What an optimal T2′ certificate looks like

Example 1: BeCl at 1.78 Å (doublet), in def2-SVP

BeCl, with its nuclei 1.78 Å apart along z. We keep 9 electrons in 21 localized ROHF/def2-SVP orbitals of the doublet, and freeze 12 core electrons. Filled in Hartree–Fock: 1 = σ(Be–Cl), 2 = sp(Cl), 3 = px(Cl), 4 = py(Cl). Half filled: 5 = sp(Be). Empty: 6 = px(Be), 7 = py(Be), 8 = σ*(Be–Cl). Outer (empty, and beyond the valence shells): 9–12 = s, px, py, pz on Be; 13–21 = s, px, py, pz, dxy, dyz, dz², dxz, dx²−y² on Cl.

H is the Hamiltonian in these orbitals, defined by its integrals rounded to doubles, and E₀ is its lowest doublet energy, in this finite basis and not the continuum. Energies are in millihartree, measured from the Hartree–Fock energy, rounded to −473.99998 hartree. Hartree–Fock means the solution that our iterations reach, which need not be the lowest. Bounds are proved, rounding errors included, and other numbers are only computed. The bounds are rounded outwards, and the windows between them come from the printed numbers. A solve can stop short of its optimum, usually by under 0.1 millihartree, so two solves of the same program can differ slightly.

A lower bound L comes from a semidefinite program that writes H − L as a sum of squares, plus terms that vanish at this electron number and spin. The P, Q and G conditions supply the squares O†O in which O is a sum of terms a_p a_q (P), of terms a†_p a†_q (Q), or of terms a†_p a_q and a constant (G). The T2′ condition supplies (C + u)†(C + u) + (C + v)(C + v)†, whose three-body parts cancel. Here C is a sum of cubic terms a†_p a_q a_r, and u and v are sums of single annihilators. We take the state with S_z = S, and use the terms of T2′ that change S_z by ½. The dual program minimizes the energy over one- and two-electron density matrices that give the vanishing terms a zero mean and no allowed square a negative one. No real state need have these relaxed density matrices. A square's mean is a quadratic form in its coefficients, so each condition says that this form's matrix has no negative eigenvalue. To write it, we normal-order the terms with respect to Hartree–Fock, and count distinct products of spin-orbital operators as orthonormal.

An upper bound comes from a trial state, for which we try two or more choices of orbitals and starting point, suggested by a rough solve with T2′, and keep the most promising. Apart from the bound, we compute the state's second-order perturbation correction, from a random sample of its terms if there are too many to sum. After the rough solve, each solve starts near the trial state's density matrices or from an earlier solution, so a relaxed value that hardly affects the lower bound can stay too close to the trial state's.

A selected-CI trial state of about 1 million determinants in natural orbitals gives E₀ ≤ −163.4, and second-order perturbation theory would lower its energy by 0.04. P, Q and G give E₀ ≥ −207.4, so the window between the bounds is 44.0 wide. Adding T2′ gives E₀ ≥ −164.6, a window of 1.2.

Where the energy is. The pair energy of two occupied orbitals is the mean of the terms of H that move an electron from each into the empty orbitals.
pair (a selection) | in the trial state | relaxed, with P, Q and G | relaxed, with T2′ too
1,1: σ(Be–Cl), σ(Be–Cl) | −10.8 | −18.1 | −10.9
1,2: σ(Be–Cl), sp(Cl) | −5.5 | −5.9 | −5.5
1,3: σ(Be–Cl), px(Cl) | −14.8 | −18.4 | −14.8
1,5: σ(Be–Cl), sp(Be) | −2.0 | −3.4 | −2.0
2,2: sp(Cl), sp(Cl) | −15.0 | −22.8 | −15.2
2,3: sp(Cl), px(Cl) | −18.0 | −21.5 | −18.0
3,3: px(Cl), px(Cl) | −15.1 | −18.7 | −15.2
3,4: px(Cl), py(Cl) | −23.6 | −26.6 | −23.7
4,5: py(Cl), sp(Be) | −1.5 | −1.8 | −1.5

Where the slack is. The certificate isn't unique, since a conserved quantity such as N̂ times an annihilator can be moved between C and u and v. We move all of those out of C, which makes its coefficients traceless. A block's weight is the sum of its squared coefficients, its rank counts its orthogonal squares that weigh over 1 millihartree, and its slack is the mean of its squares in the trial state. The slacks add up to the window, apart from rounding. With T2′, the ranks can depend on how many squares our solver starts with, and need not be what the optimum requires. With P, Q and G alone:
block | rank | weight | slack
same-spin P | 224 | 20000 | 5.32
opposite-spin P | 251 | 24000 | 11.31
same-spin Q | 0 | under 1 | 0.00
opposite-spin Q | 10 | 1100 | 3.49
spin-conserving G | 113 | 21000 | 18.33
spin-flip G | 86 | 5400 | 5.49
With T2′:
block | rank | weight | slack
same-spin P | 97 | 4400 | 0.01
opposite-spin P | 96 | 6600 | 0.03
same-spin Q | 0 | under 1 | 0.00
opposite-spin Q | 1 | 110 | 0.02
spin-conserving G | 16 | 1600 | 0.19
spin-flip G | 19 | 370 | 0.00
T2′ | 44 | 24000 | 0.87

Dressed annihilators. The Hartree–Fock state is annihilated by a_s if s is empty and by a†_s if s is filled. So call a_s the leading term of s, in u if s is empty and in v if it is filled. Let Z be the Gram matrix of the T2′ squares' coefficients, and let W be its block on the leading terms. Column s of Z W⁻¹ defines a square τ_s with the coefficient 1 on the leading term of s and 0 on the other leading terms. Here W is nearly singular, so in forming the τ_s we don't count the leading terms of 6↑, 7↑, 9↑ and 5↓. With no repulsion, W could be f − μ on the empty orbitals and μ − f on the filled ones, for the Fock matrix f and a Fermi level μ. The table compares them, for the valence orbitals and one outer orbital of each type. It then gives, in thousandths, the trial state's mean of the leading term's square alone (n_s or 1 − n_s, for one spin), its mean of τ_s, and the mean of τ_s at the relaxed density matrices of P, Q and G, where a negative value is a violation. We start the solver with each W_ss near |f_ss − μ|. We stop it once the bound has settled, so a W_ss that hardly affects the bound can still be well off its optimal value.
orbital (a selection) | f_ss | W_ss | leading term alone | τ_s | τ_s, relaxed
1↑ σ(Be–Cl) | −887 | 574 | 12.1 | 0.10 | −8.0
1↓ σ(Be–Cl) | −879 | 500 | 14.5 | 0.15 | −10.2
2↑ sp(Cl) | −754 | 453 | 15.1 | 0.14 | −8.8
2↓ sp(Cl) | −751 | 387 | 16.5 | 0.21 | −10.1
3↑ px(Cl) | −476 | 219 | 21.7 | 0.20 | −8.7
3↓ px(Cl) | −473 | 151 | 20.7 | 0.30 | −5.5
4↑ py(Cl) | −476 | 219 | 21.7 | 0.20 | −8.7
4↓ py(Cl) | −473 | 151 | 20.7 | 0.30 | −5.5
5↑ sp(Be) | −334 | 143 | 9.6 | 0.25 | 4.7
5↓ sp(Be) | 69 | 6 | 4.0 | – | –
6↑ px(Be) | 97 | 12 | 11.0 | – | –
6↓ px(Be) | 152 | 111 | 6.6 | 0.14 | −2.9
7↑ py(Be) | 97 | 12 | 11.0 | – | –
7↓ py(Be) | 152 | 111 | 6.6 | 0.14 | −2.9
8↑ σ*(Be–Cl) | 356 | 201 | 8.6 | 0.11 | −4.2
8↓ σ*(Be–Cl) | 384 | 260 | 7.4 | 0.06 | −1.3
9↑ outer s(Be) | 207 | 99 | 2.4 | – | –
10↑ outer px(Be) | 286 | 223 | 0.4 | 0.01 | −0.2
13↑ outer s(Cl) | 889 | 691 | 2.5 | 0.02 | −0.3
14↑ outer px(Cl) | 1172 | 944 | 3.5 | 0.01 | −0.6
17↑ outer dxy(Cl) | 1035 | 806 | 6.5 | 0.04 | −2.4

Off the diagonal, for spin up:
orbitals (a selection) | f_st | W_st
1,2 (occupied) | −260 | 220
2,5 (occupied) | 12 | −14
12,19 (empty) | 214 | 201
16,19 (empty) | −181 | −167
8,16 (empty) | −160 | −116
8,12 (empty) | −152 | −110

Double excitations. If the state has the amplitude t on the excitation i↑ j↓ → a↑ b↓, then to first order τ_a needs the term −t a†_b↓ a_j↓ a_i↑ and τ_i the term t a†_j↓ a_b↓ a_a↑, in order to vanish on it. First-order perturbation theory with the diagonal of f gives t = −(ai|bj)/Δ, where Δ = f_aa + f_bb − f_ii − f_jj. The trial state's counterpart is ⟨a†_a↑ a†_b↓ a_j↓ a_i↑⟩.
i,j → a,b (a selection) | (ai|bj) | Δ | first-order t | trial state | coefficient in τ_a | in τ_i
1,1 → 8,8: σ(Be–Cl), σ(Be–Cl) → σ*(Be–Cl), σ*(Be–Cl) | 71 | 2506 | −0.028 | −0.033 | 0.045 | −0.031
1,1 → 18,18: σ(Be–Cl), σ(Be–Cl) → outer dyz(Cl), outer dyz(Cl) | 65 | 3847 | −0.017 | −0.019 | 0.021 | −0.021
1,1 → 19,19: σ(Be–Cl), σ(Be–Cl) → outer dz²(Cl), outer dz²(Cl) | 72 | 4051 | −0.018 | −0.021 | 0.024 | −0.023
1,4 → 8,7: σ(Be–Cl), py(Cl) → σ*(Be–Cl), py(Be) | 34 | 1868 | −0.018 | −0.020 | 0.031 | −0.019
1,4 → 8,15: σ(Be–Cl), py(Cl) → σ*(Be–Cl), outer py(Cl) | 46 | 2891 | −0.016 | −0.016 | 0.020 | −0.014
2,2 → 13,16: sp(Cl), sp(Cl) → outer s(Cl), outer pz(Cl) | 45 | 3650 | −0.012 | −0.016 | 0.018 | −0.011
2,2 → 16,16: sp(Cl), sp(Cl) → outer pz(Cl), outer pz(Cl) | 63 | 4012 | −0.016 | −0.019 | 0.020 | −0.014
2,2 → 18,18: sp(Cl), sp(Cl) → outer dyz(Cl), outer dyz(Cl) | 74 | 3586 | −0.021 | −0.025 | 0.026 | −0.024
2,2 → 19,19: sp(Cl), sp(Cl) → outer dz²(Cl), outer dz²(Cl) | 84 | 3790 | −0.022 | −0.029 | 0.030 | −0.029
2,3 → 20,21: sp(Cl), px(Cl) → outer dxz(Cl), outer dx²−y²(Cl) | 41 | 3301 | −0.012 | −0.015 | 0.016 | −0.014
3,3 → 6,14: px(Cl), px(Cl) → px(Be), outer px(Cl) | 29 | 2221 | −0.013 | −0.015 | – | −0.012
3,3 → 14,14: px(Cl), px(Cl) → outer px(Cl), outer px(Cl) | 80 | 3296 | −0.024 | −0.026 | 0.028 | −0.017
3,3 → 20,20: px(Cl), px(Cl) → outer dxz(Cl), outer dxz(Cl) | 84 | 3030 | −0.028 | −0.031 | 0.034 | −0.028
3,4 → 6,7: px(Cl), py(Cl) → px(Be), py(Be) | 25 | 1198 | −0.021 | −0.024 | – | −0.027
3,4 → 14,15: px(Cl), py(Cl) → outer px(Cl), outer py(Cl) | 58 | 3296 | −0.018 | −0.018 | 0.020 | −0.013
3,4 → 19,17: px(Cl), py(Cl) → outer dz²(Cl), outer dxy(Cl) | −41 | 3124 | 0.013 | 0.016 | −0.017 | 0.014
3,4 → 20,18: px(Cl), py(Cl) → outer dxz(Cl), outer dyz(Cl) | 59 | 3030 | −0.019 | −0.021 | 0.023 | −0.020
4,1 → 7,8: py(Cl), σ(Be–Cl) → py(Be), σ*(Be–Cl) | 34 | 1836 | −0.019 | −0.024 | – | −0.026
4,4 → 7,7: py(Cl), py(Cl) → py(Be), py(Be) | 32 | 1198 | −0.027 | −0.031 | – | −0.032
5,1 → 7,7: sp(Be), σ(Be–Cl) → py(Be), py(Be) | 15 | 1462 | −0.010 | −0.024 | – | −0.015
5,2 → 6,6: sp(Be), sp(Cl) → px(Be), px(Be) | −10 | 1334 | 0.007 | 0.020 | – | 0.011
5,4 → 7,5: sp(Be), py(Cl) → py(Be), sp(Be) | 10 | 973 | −0.010 | −0.031 | – | −0.010

Other terms. These are the largest coefficients of a†_p↓ a_q↓ a_r↑ in some of the τ_s for spin up. Before each we give the integral (sr|pq), to which its product with a†_s contributes.

τ_8, led by σ*(Be–Cl):
p,q,r | (sr|pq) | coefficient
19,8,19: outer dz²(Cl), σ*(Be–Cl), outer dz²(Cl) | 27 | 0.10
1,8,1: σ(Be–Cl), σ*(Be–Cl), σ(Be–Cl) | 71 | 0.09
7,8,7: py(Be), σ*(Be–Cl), py(Be) | 27 | 0.09
6,8,6: px(Be), σ*(Be–Cl), px(Be) | 27 | 0.09
20,8,20: outer dxz(Cl), σ*(Be–Cl), outer dxz(Cl) | 17 | 0.09
18,8,18: outer dyz(Cl), σ*(Be–Cl), outer dyz(Cl) | 17 | 0.09
5,5,5: sp(Be), sp(Be), sp(Be) | −44 | −0.09
8,8,8: σ*(Be–Cl), σ*(Be–Cl), σ*(Be–Cl) | 360 | 0.08

τ_19, led by outer dz²(Cl):
p,q,r | (sr|pq) | coefficient
1,1,1: σ(Be–Cl), σ(Be–Cl), σ(Be–Cl) | 100 | 0.05
2,2,2: sp(Cl), sp(Cl), sp(Cl) | 69 | 0.05
19,19,19: outer dz²(Cl), outer dz²(Cl), outer dz²(Cl) | 616 | 0.04
1,1,2: σ(Be–Cl), σ(Be–Cl), sp(Cl) | −56 | −0.03
2,19,2: sp(Cl), outer dz²(Cl), sp(Cl) | 84 | 0.03
19,2,2: outer dz²(Cl), sp(Cl), sp(Cl) | 84 | 0.03
1,19,1: σ(Be–Cl), outer dz²(Cl), σ(Be–Cl) | 72 | 0.03
16,13,2: outer pz(Cl), outer s(Cl), sp(Cl) | 39 | 0.03

τ_21, led by outer dx²−y²(Cl):
p,q,r | (sr|pq) | coefficient
2,3,3: sp(Cl), px(Cl), px(Cl) | 59 | 0.04
2,4,4: sp(Cl), py(Cl), py(Cl) | −59 | −0.04
1,3,3: σ(Be–Cl), px(Cl), px(Cl) | 58 | 0.04
1,4,4: σ(Be–Cl), py(Cl), py(Cl) | −58 | −0.04
15,13,4: outer py(Cl), outer s(Cl), py(Cl) | −57 | −0.04
14,13,3: outer px(Cl), outer s(Cl), px(Cl) | 57 | 0.04
21,21,21: outer dx²−y²(Cl), outer dx²−y²(Cl), outer dx²−y²(Cl) | 620 | 0.04
3,2,3: px(Cl), sp(Cl), px(Cl) | 59 | 0.04

How the squares rebuild H. The term a†_s↑ a†_p↓ a_q↓ a_r↑ has the coefficient (sr|pq) in H. The T2′ squares supply it through products of a cubic term with a single operator from u or v, which can carry any of the four indices, and through products of two cubic terms. Up to rounding, the parts in each row add up to the integral.
integral (a selection) | value | single s | single r | single p | single q | two cubic terms | P | Q and G
(1,4|1,4) | 68 | 19 | 6 | 16 | 6 | 2 | 0 | 18
(1,4|13,15) | 50 | 24 | 7 | 2 | 3 | 11 | 0 | 3
(2,3|2,3) | 67 | 23 | 3 | 20 | 3 | −1 | 1 | 19
(2,3|2,20) | 60 | 13 | 1 | 10 | 31 | 2 | 0 | 3
(2,3|13,14) | 55 | 28 | 9 | 1 | 6 | 11 | 0 | 0
(2,3|21,3) | 59 | 3 | 7 | 35 | 4 | 5 | 0 | 6
(3,17|3,17) | 86 | 6 | 28 | 5 | 29 | 4 | 3 | 10
(3,17|13,15) | 57 | 12 | 32 | 1 | −3 | 7 | 0 | 7
(3,20|3,20) | 84 | 6 | 27 | 5 | 28 | 4 | 4 | 10
(5,6|5,6) | 54 | 1 | 0 | 1 | 5 | 2 | 46 | 0
(6,10|6,10) | 52 | 0 | 4 | 1 | −1 | 2 | 45 | 1

Example 2: PCl at 1.97 Å (triplet), in cc-pVDZ

The definitions and methods carry over from above, with every symbol now referring to this example.

PCl, with its nuclei 1.97 Å apart along z. We keep 12 electrons in 26 localized ROHF/cc-pVDZ orbitals of the triplet, and freeze 20 core electrons. Filled in Hartree–Fock: 1 = s(P), 2 = σ(P–Cl), 3 = s(Cl), 4 = px(Cl), 5 = py(Cl). Half filled: 6 = px(P), 7 = py(P). Empty: 8 = σ*(P–Cl). Outer (empty, and beyond the valence shells): 9–17 = s, px, py, pz, dxy, dyz, dz², dxz, dx²−y² on P; 18–26 = s, px, py, pz, dxy, dyz, dz², dxz, dx²−y² on Cl.

H is the Hamiltonian in these orbitals, defined by its integrals rounded to doubles, and E₀ is its lowest triplet energy, in this finite basis and not the continuum. Energies are in millihartree, measured from the Hartree–Fock energy, rounded to −800.23086 hartree.

A selected-CI trial state of about 2 million determinants in localized orbitals gives E₀ ≤ −249.1, and second-order perturbation theory would lower its energy by 1.1. P, Q and G give E₀ ≥ −328.5, so the window between the bounds is 79.4 wide. Adding T2′ gives E₀ ≥ −252.6, a window of 3.5.

Where the energy is.
pair (a selection) | in the trial state | relaxed, with P, Q and G | relaxed, with T2′ too
1,1: s(P), s(P) | −12.9 | −18.3 | −13.1
2,2: σ(P–Cl), σ(P–Cl) | −14.5 | −22.7 | −14.8
2,5: σ(P–Cl), py(Cl) | −15.2 | −19.3 | −15.5
3,3: s(Cl), s(Cl) | −11.9 | −21.0 | −12.2
4,5: px(Cl), py(Cl) | −20.3 | −23.2 | −20.5
5,5: py(Cl), py(Cl) | −13.5 | −17.1 | −13.8

Where the slack is. With P, Q and G alone:
block | rank | weight | slack
same-spin P | 310 | 20000 | 8.24
opposite-spin P | 358 | 24000 | 17.32
same-spin Q | 2 | 7.5 | 0.01
opposite-spin Q | 14 | 1400 | 5.36
spin-conserving G | 187 | 30000 | 38.57
spin-flip G | 138 | 7200 | 9.78
With T2′:
block | rank | weight | slack
same-spin P | 79 | 1600 | 0.01
opposite-spin P | 99 | 3800 | 0.06
same-spin Q | 0 | under 1 | 0.00
opposite-spin Q | 1 | 110 | 0.02
spin-conserving G | 14 | 2300 | 0.55
spin-flip G | 10 | 110 | 0.00
T2′ | 52 | 33000 | 2.75

Dressed annihilators. Here W is nearly singular, so in forming the τ_s we don't count the leading term of 8↑.
orbital (a selection) | f_ss | W_ss | leading term alone | τ_s | τ_s, relaxed
1↑ s(P) | −751 | 521 | 16.5 | 0.21 | −9.4
1↓ s(P) | −574 | 255 | 39.0 | 0.52 | −17.4
2↑ σ(P–Cl) | −817 | 537 | 23.2 | 0.37 | −17.8
2↓ σ(P–Cl) | −800 | 408 | 21.9 | 0.42 | −10.5
3↑ s(Cl) | −928 | 629 | 12.9 | 0.24 | −10.0
3↓ s(Cl) | −907 | 498 | 14.4 | 0.32 | −11.3
4↑ px(Cl) | −522 | 266 | 18.0 | 0.31 | −7.9
4↓ px(Cl) | −491 | 145 | 25.9 | 0.80 | −3.6
5↑ py(Cl) | −522 | 266 | 18.0 | 0.31 | −7.9
5↓ py(Cl) | −491 | 145 | 25.9 | 0.80 | −3.6
6↑ px(P) | −370 | 149 | 21.6 | 0.45 | 0.7
6↓ px(P) | 59 | 34 | 18.8 | 0.82 | −4.6
7↑ py(P) | −370 | 149 | 21.6 | 0.45 | 0.7
7↓ py(P) | 59 | 34 | 18.8 | 0.82 | −4.7
8↑ σ*(P–Cl) | 190 | 36 | 24.4 | – | –
8↓ σ*(P–Cl) | 231 | 186 | 21.5 | 0.35 | −9.3
9↑ outer s(P) | 538 | 393 | 2.6 | 0.05 | −0.7
10↑ outer px(P) | 568 | 435 | 4.3 | 0.05 | −0.2
13↑ outer dxy(P) | 596 | 446 | 10.9 | 0.10 | −3.1
18↑ outer s(Cl) | 1100 | 880 | 2.9 | 0.04 | −1.0
19↑ outer px(Cl) | 774 | 593 | 5.4 | 0.06 | −0.8
22↑ outer dxy(Cl) | 957 | 744 | 7.5 | 0.08 | −3.2

Off the diagonal, for spin up:
orbitals (a selection) | f_st | W_st
2,3 (occupied) | −248 | 202
1,2 (occupied) | −168 | 137
5,7 (occupied) | −44 | 41
15,24 (empty) | −269 | −248
16,25 (empty) | 222 | 192
18,24 (empty) | 214 | 191
21,24 (empty) | −164 | −148

Double excitations.
i,j → a,b (a selection) | (ai|bj) | Δ | first-order t | trial state | coefficient in τ_a | in τ_i
1,1 → 8,8: s(P), s(P) → σ*(P–Cl), σ*(P–Cl) | 57 | 1746 | −0.033 | −0.049 | – | −0.053
1,1 → 8,15: s(P), s(P) → σ*(P–Cl), outer dz²(P) | −29 | 2484 | 0.012 | 0.023 | – | 0.021
1,1 → 13,13: s(P), s(P) → outer dxy(P), outer dxy(P) | 46 | 2656 | −0.017 | −0.024 | 0.027 | −0.017
1,1 → 15,8: s(P), s(P) → outer dz²(P), σ*(P–Cl) | −29 | 2472 | 0.012 | 0.023 | −0.016 | 0.021
2,1 → 16,6: σ(P–Cl), s(P) → outer dxz(P), px(P) | 34 | 2133 | −0.016 | −0.022 | 0.025 | −0.026
2,2 → 8,8: σ(P–Cl), σ(P–Cl) → σ*(P–Cl), σ*(P–Cl) | 91 | 2038 | −0.045 | −0.057 | – | −0.063
2,2 → 24,24: σ(P–Cl), σ(P–Cl) → outer dz²(Cl), outer dz²(Cl) | 71 | 3921 | −0.018 | −0.022 | 0.026 | −0.021
2,5 → 8,7: σ(P–Cl), py(Cl) → σ*(P–Cl), py(P) | 37 | 1557 | −0.024 | −0.033 | – | −0.034
2,5 → 8,20: σ(P–Cl), py(Cl) → σ*(P–Cl), outer py(Cl) | 42 | 2281 | −0.018 | −0.019 | – | −0.020
3,3 → 24,24: s(Cl), s(Cl) → outer dz²(Cl), outer dz²(Cl) | 73 | 4139 | −0.018 | −0.023 | 0.023 | −0.022
4,4 → 19,19: px(Cl), px(Cl) → outer px(Cl), outer px(Cl) | 72 | 2570 | −0.028 | −0.031 | 0.034 | −0.023
4,4 → 22,22: px(Cl), px(Cl) → outer dxy(Cl), outer dxy(Cl) | 84 | 2940 | −0.029 | −0.031 | 0.035 | −0.030
4,5 → 25,23: px(Cl), py(Cl) → outer dxz(Cl), outer dyz(Cl) | 57 | 3018 | −0.019 | −0.021 | 0.024 | −0.020
5,4 → 20,19: py(Cl), px(Cl) → outer py(Cl), outer px(Cl) | 54 | 2570 | −0.021 | −0.022 | 0.024 | −0.017
7,1 → 11,9: py(P), s(P) → outer py(P), outer s(P) | 47 | 2097 | −0.022 | −0.024 | 0.025 | −0.019
7,1 → 13,6: py(P), s(P) → outer dxy(P), px(P) | 67 | 1599 | −0.042 | −0.054 | 0.061 | −0.056
7,1 → 14,8: py(P), s(P) → outer dyz(P), σ*(P–Cl) | 51 | 1858 | −0.027 | −0.036 | 0.040 | −0.038
7,1 → 15,7: py(P), s(P) → outer dz²(P), py(P) | −36 | 1919 | 0.019 | 0.026 | −0.026 | 0.024

Other terms.

τ_1, led by s(P):
p,q,r | (sr|pq) | coefficient
1,7,7: s(P), py(P), py(P) | 88 | −0.09
1,6,6: s(P), px(P), px(P) | 88 | −0.09
1,1,8: s(P), s(P), σ*(P–Cl) | −29 | 0.09
9,7,11: outer s(P), py(P), outer py(P) | 19 | −0.08
9,6,10: outer s(P), px(P), outer px(P) | 19 | −0.08
9,11,7: outer s(P), outer py(P), py(P) | 66 | −0.08
9,10,6: outer s(P), outer px(P), px(P) | 66 | −0.08
7,14,1: py(P), outer dyz(P), s(P) | −45 | 0.07

τ_24, led by outer dz²(Cl):
p,q,r | (sr|pq) | coefficient
2,2,2: σ(P–Cl), σ(P–Cl), σ(P–Cl) | 107 | 0.05
24,24,24: outer dz²(Cl), outer dz²(Cl), outer dz²(Cl) | 601 | 0.04
3,5,5: s(Cl), py(Cl), py(Cl) | −41 | −0.03
3,4,4: s(Cl), px(Cl), px(Cl) | −41 | −0.03
3,3,3: s(Cl), s(Cl), s(Cl) | 39 | 0.03
3,3,2: s(Cl), s(Cl), σ(P–Cl) | −27 | −0.03
26,24,26: outer dx²−y²(Cl), outer dz²(Cl), outer dx²−y²(Cl) | 33 | 0.03
22,24,22: outer dxy(Cl), outer dz²(Cl), outer dxy(Cl) | 33 | 0.03

τ_26, led by outer dx²−y²(Cl):
p,q,r | (sr|pq) | coefficient
3,4,4: s(Cl), px(Cl), px(Cl) | 72 | 0.06
3,5,5: s(Cl), py(Cl), py(Cl) | −72 | −0.06
4,3,4: px(Cl), s(Cl), px(Cl) | 72 | 0.04
5,3,5: py(Cl), s(Cl), py(Cl) | −72 | −0.04
26,26,26: outer dx²−y²(Cl), outer dx²−y²(Cl), outer dx²−y²(Cl) | 596 | 0.04
19,18,4: outer px(Cl), outer s(Cl), px(Cl) | 55 | 0.04
20,18,5: outer py(Cl), outer s(Cl), py(Cl) | −55 | −0.04
26,5,5: outer dx²−y²(Cl), py(Cl), py(Cl) | 84 | 0.04

How the squares rebuild H.
integral (a selection) | value | single s | single r | single p | single q | two cubic terms | P | Q and G
(1,7|1,7) | 88 | 45 | 4 | 19 | 7 | 7 | 2 | 4
(1,7|8,14) | 54 | 24 | 2 | 3 | 16 | 6 | 0 | 2
(1,7|9,11) | 66 | 39 | 9 | 3 | 3 | 9 | 1 | 3
(1,7|17,7) | −67 | −12 | −27 | −12 | −2 | −10 | 0 | −4
(2,8|2,8) | 91 | 29 | 5 | 20 | 14 | 9 | 1 | 13
(3,5|3,5) | 88 | 29 | 6 | 25 | 1 | −2 | 1 | 28
(3,5|18,20) | 66 | 28 | 14 | 4 | 6 | 12 | 0 | 2
(5,22|5,22) | 84 | 8 | 26 | 4 | 29 | 2 | 4 | 11
(7,13|7,13) | 70 | 6 | 23 | 1 | 22 | 5 | 9 | 4
(7,14|7,14) | 67 | 6 | 24 | 1 | 20 | 4 | 9 | 4
(8,15|8,15) | 71 | 0 | 21 | −1 | 21 | 11 | 13 | 4
(9,11|9,11) | 64 | 3 | 2 | 4 | 3 | 13 | 36 | 2